A quantum dot of 22 unit cubes in three layers

Layer 1:
· · · · · ·
· · · · · ·
· · · A B ·
C D E F G ·
· · · H · ·

Layer 2:
· · · · I ·
· · · · J ·
· K L M N O
P Q R S T ·
· · · · · ·

Layer 3:
· · · · · ·
· · · · U ·
· · · · · ·
· · V · · ·
· · · · · ·

Layers are stacked along z, with x to the right and y up the page. Bound the lowest eigenvalue λ of the continuum −∇² in the union of A to V, with ψ = 0 on its surface. Where is the coarse lower bound's slack?

Bounds are rounded outwards (lower ones down, upper ones up). Gaps come from the printed bounds.

Enlarging the dot lowers λ, so the enclosing 6×5×3 box gives λ ≥ π²(1/36 + 1/25 + 1/9) ≥ 1.765. The ball of the same volume 22, with a radius just under 1.7383, lies lower too (Faber–Krahn), so λ ≥ π²/1.7383² ≥ 3.266. Along a wall-to-wall chord of length ℓ, the kinetic energy is at least π²/ℓ² per unit probability. Summed over the axis-parallel chords through a point, 1/ℓ² is 1/25 + 1/16 + 1/4 = 141/400 in N and T; 1/25 + 1/9 + 1/4 = 361/900 in F and R; 1/25 + 1/4 + 1/4 = 27/50 in G, M, Q and S; 1/9 + 1/4 + 1/4 = 11/18 in A; 1/4 + 1/4 + 1/4 = 3/4 in B; 1/25 + 1/9 + 1 = 259/225 in E; and no less in C, D, H, I, J, K, L, O, P, U and V. So λ ≥ 141π²/400 ≥ 3.479.

A plane section, which costs at least its own lowest level (certified separately), can replace two of the chords. Each cube then pays for its section and for the chord normal to it.

normal | sections and their lower bounds | a cheapest cube | λ ≥
x | BGIJNTU 4.65; AFHMS 4.69; ELRV 8.10; DKQ 9.58; CP 12.33; O 19.73 | G: 4.65 + π²/25 | 5.04
y | CDEFGPQRSTV 2.67; ABKLMNO 4.48; JU 12.33; H, I 19.73 | T: 2.67 + π²/16 | 3.28
z | IJKLMNOPQRST 2.96; ABCDEFGH 4.30; U, V 19.73 | R: 2.96 + π²/9 | 4.05

The inscribed 2×2×2 box ABFGMNST gives λ ≤ 3π²/4 ≤ 7.403. A better trial state mixes the normalized ground states of four boxes, each extended by zero: u₁ on ABFGMNST (2×2×2, level 7.403), u₂ on CDEFGPQRST (5×1×2, level 12.74), u₃ on KLMNQRST (4×2×1, level 12.96) and u₄ on AFH (1×3×1, level 20.84). Where they overlap, (∫uᵢuⱼ, ∫∇uᵢ·∇uⱼ) is (0.273, 1.46) for u₁u₂; (0.360, 2.00) for u₁u₃; (0.291, 1.77) for u₁u₄; (0.334, 1.79) for u₂u₃; (0.196, 0.777) for u₂u₄. These are rounded to the safe side, and ψ = 20u₁ + 2u₂ + 2u₃ + u₄ has ∫ψ² ≥ 474.736 and ∫|∇ψ|² ≤ 3449.868, so λ ≤ 7.267.

Hersch's method gives each shared face its own number p, and adds p∫ψ² over that face to the energy on one side and −p∫ψ² on the other, which changes nothing in total. Each cube then separates into intervals with these Robin coefficients at their ends (∞ at walls), and λ is at least the lowest cube's level. The table gives each interval's two coefficients and its ground state, with rounded constants and coordinates measured within the cube, and adds up the exact levels, each rounded down.

cube | x ends: ground state | y | z | level ≥
A | (∞, 0.2): sin(1.69x) | (−0.3, ∞): sin(1.35(1−y)) | (∞, −0.4): sin(1.26z) | 2.85 + 1.82 + 1.59 = 6.26
B | (−0.2, ∞): sin(1.43(1−x)) | (0.1, ∞): sin(1.63(1−y)) | (∞, −0.4): sin(1.26z) | 2.05 + 2.66 + 1.59 = 6.30
C | (∞, −2.2): sinh(2.14x) | (∞, ∞): sin(πy) | (∞, −0.5): sin(1.17z) | −4.58 + 9.86 + 1.35 = 6.63
D | (2.2, −1.3): sinh(1.24x + 0.64) | (∞, ∞): sin(πy) | (∞, −1.6): sinh(1.43z) | −1.54 + 9.86 − 2.04 = 6.28
E | (1.3, −2): cosh(2.02x + 0.77) | (∞, ∞): sin(πy) | (∞, −0.8): sin(0.759z) | −4.07 + 9.86 + 0.57 = 6.36
F | (2, 0.4): sin(1.30x + 0.57) | (3.6, 0.3): sin(1.41y + 0.37) | (∞, 0.1): sin(1.63z) | 1.67 + 1.98 + 2.66 = 6.31
G | (−0.4, ∞): sin(1.26(1−x)) | (∞, −0.1): sin(1.50y) | (∞, 0): sin(πz/2) | 1.59 + 2.26 + 2.46 = 6.31
H | (∞, ∞): sin(πx) | (∞, −3.6): sinh(3.59y) | (∞, ∞): sin(πz) | 9.86 − 12.93 + 9.86 = 6.79
I | (∞, ∞): sin(πx) | (−3.6, ∞): sinh(3.59(1−y)) | (∞, ∞): sin(πz) | 9.86 − 12.93 + 9.86 = 6.79
J | (∞, ∞): sin(πx) | (−3.1, 3.6): sinh(3.10(1−y) + 1.3) | (∞, 3.6): sin(2.53z) | 9.86 − 9.61 + 6.39 = 6.64
K | (∞, −1.4): sinh(1.14x) | (−1.6, ∞): sinh(1.43(1−y)) | (∞, ∞): sin(πz) | −1.31 − 2.04 + 9.86 = 6.51
L | (1.4, −1.6): cosh(1.61x + 1.3) | (−1.3, ∞): sinh(0.978(1−y)) | (∞, ∞): sin(πz) | −2.59 − 0.96 + 9.86 = 6.31
M | (1.6, 0): cos(1.01(1−x)) | (−0.2, ∞): sin(1.43(1−y)) | (0.4, ∞): sin(1.79(1−z)) | 1.01 + 2.05 + 3.20 = 6.26
N | (0, 3.6): cos(1.24x) | (0.1, 3.1): sin(1.26(1−y) + 0.39) | (0.4, ∞): sin(1.79(1−z)) | 1.53 + 1.59 + 3.20 = 6.32
O | (−3.6, ∞): sinh(3.59(1−x)) | (∞, ∞): sin(πy) | (∞, ∞): sin(πz) | −12.93 + 9.86 + 9.86 = 6.79
P | (∞, −2.6): sinh(2.57x) | (∞, ∞): sin(πy) | (0.5, ∞): sin(1.84(1−z)) | −6.61 + 9.86 + 3.37 = 6.62
Q | (2.6, −1.8): sinh(1.78x + 0.84) | (∞, 1.6): sin(2.20y) | (1.6, ∞): sin(2.20(1−z)) | −3.18 + 4.83 + 4.83 = 6.48
R | (1.8, −1): sinh(0.893x + 0.54) | (∞, 1.3): sin(2.12y) | (0.8, 3.6): sin(1.61(1−z) + 0.42) | −0.80 + 4.49 + 2.59 = 6.28
S | (1, 0.4): cos(1.09x − 0.74) | (∞, 0.2): sin(1.69y) | (−0.1, ∞): sin(1.50(1−z)) | 1.19 + 2.85 + 2.26 = 6.30
T | (−0.4, ∞): sin(1.26(1−x)) | (∞, −0.1): sin(1.50y) | (0, ∞): cos(πz/2) | 1.59 + 2.26 + 2.46 = 6.31
U | (∞, ∞): sin(πx) | (∞, ∞): sin(πy) | (−3.6, ∞): sinh(3.59(1−z)) | 9.86 + 9.86 − 12.93 = 6.79
V | (∞, ∞): sin(πx) | (∞, ∞): sin(πy) | (−3.6, ∞): sinh(3.59(1−z)) | 9.86 + 9.86 − 12.93 = 6.79

Hence λ ≥ 6.26, set by A and M, which beats the planes' 5.04. Subdividing tightens this. Each row below uses the optimal p on its grid for the lower bound, and Rayleigh–Ritz with piecewise triquadratic functions for the upper one. Graded parts grow as 1:3:5 from both ends.

parts per side | numbers p | functions | lower | upper | gap/upper | time
1 | 31 | 65 | 6.31 | 6.87 | 8.2% | 10 ms
2 equal | 388 | 907 | 6.45 | 6.77 | 4.7% | 70 ms
4 equal | 3664 | 9143 | 6.58 | 6.73 | 2.2% | 1.0 s
4 graded | 3664 | 9143 | 6.623 | 6.719 | 1.4% | 0.9 s
6 graded | 12996 | 33155 | 6.664 | 6.713 | 0.73% | 8.1 s

With undivided cubes, the best p makes all 22 levels equal, and their Lagrange multipliers act as probabilities. On the best trial state the 22 inequalities have a total slack of 6.713 − 6.31 ≈ 0.40. The shares, uncertified, are:

cube | multiplier | trial probability | slack
S | 16.1% | 16.3% | 9.3%
F | 16.6% | 15.5% | 28.4%
M | 13.6% | 13.8% | 13.6%
N | 11.2% | 11.1% | 21.7%
A | 10.0% | 10.9% | 4.4%
T | 7.5% | 9.5% | 0.8%
G | 7.8% | 9.3% | 1.2%
B | 8.4% | 9.1% | 1.4%
R | 4.1% | 2.2% | 8.2%
E | 1.6% | 0.9% | 2.7%
L | 1.5% | 0.8% | 2.9%
H | 0.4% | 0.2% | 1.8%
J | 0.4% | 0.1% | 1.9%
O | 0.3% | 0.1% | 1.0%
the other eight together | 0.5% | 0.2% | 0.7%